Two proposed lower bounds for masses 5, 1 and ∞ and charges −1, −1 and 8

In the 3D continuum (ħ = 1), three particles with masses 5, 1 and ∞ and charges −1, −1 and 8 have
H = p₁²/10 + p₂²/2 + 1/r₁₂ − 8/r₁₃ − 8/r₂₃.
E is the bottom of the spectrum, with particle 3 fixed.
Test these claims.
(a) Particle 1 has at least −160, and screens particle 2's attraction from 8 to 7, so E ≥ −160 − 1·7²/2.
(b) The exact ground state has ⟨1/r₁₂⟩ ≥ 1/(⟨r₁₃⟩ + ⟨r₂₃⟩), and 1s orbitals have ⟨r⟩ = 3/80 and 3/16, so E ≥ −192 + 1/(3/80 + 3/16).

Final and intermediate bounds are rounded outwards (lower ones down, upper ones up) unless marked otherwise, with their coefficients rounded in the safe direction. The gap comes from the printed bounds.

1. A trial state. Any state's mean energy bounds E from above. Put r₁₂ = x + y, r₁₃ = x + z, r₂₃ = y + z, with volume r₁₂r₁₃r₂₃ dx dy dz. For the weight exp(−αx − βy − γz), let Π = αβγ. In units of 1/Π³, the overlap (the integral of 1) is 2(α + β + γ)(αβ + αγ + βγ) − 4Π, and the integral of 1/r₁₂ is 2α²β² + (α + β + γ)Π. By parts, ψ = e^(−F) has ⟨p²⟩ = ⟨∇²F⟩/2. Take ψ = exp(−11r₁₃/2 − r₂₃).
ψ² has (α, β, γ) = (11, 2, 13), Π = 286 and overlap 2·26·191 − 4·286 = 8788. 1/r₁₂ gives 2·22² + 7436 = 8404, 1/r₁₃ gives 2·143² + 7436 = 48334 and 1/r₂₃ gives 2·26² + 7436 = 8788.
Then p₁² gives (11/2)·48334 = 265837 and p₂² gives 8788. The kinetic energy is 0.1·265837 + (1/2)·8788 = 30977.7 and the net attraction is −8404 + 8·48334 + 8·8788 = 448572.
Multiplying the exponents by λ gives ⟨H⟩ ≤ 3.525λ² − 51.0436λ. At λ ≈ 7.240, E ≤ −51.0436²/(4·3.525) ≤ −184.78.

2. A bound that holds. Without 1/r₁₂ the ground state is exp(−40r₁₃ − 8r₂₃), at −160 − 32 = −192, and the next level is 24 higher. The bare ground state has ⟨r₁₂⟩ = 3/80 + 3/16 − (3·40² + 7·40·8 + 3·8²)/(2·48³) ≤ 0.1924, so by Cauchy–Schwarz 1/r₁₂ is at least 1/0.1924 times its projector. That lifts this one state and leaves the next level where it is.
E ≥ −192 + min(1/0.1924, 24) = −89852/481 ≥ −186.81.

3. The claims.
(a) comes to −184.5, and is false: the trial state lies at least 0.28 below it. By Newton's theorem 1/r₂₃ is the most that a spherical cloud can repel, so this is an upper bound.
(b) comes to −187.55 (rounded up). That's true, as E ≥ −186.81, but the argument fails. Those radii belong to the bare orbitals, and nothing here bounds the exact state's.

Result: −186.81 ≤ E ≤ −184.78. The gap is 1.1% of the trial state's total binding, 184.78.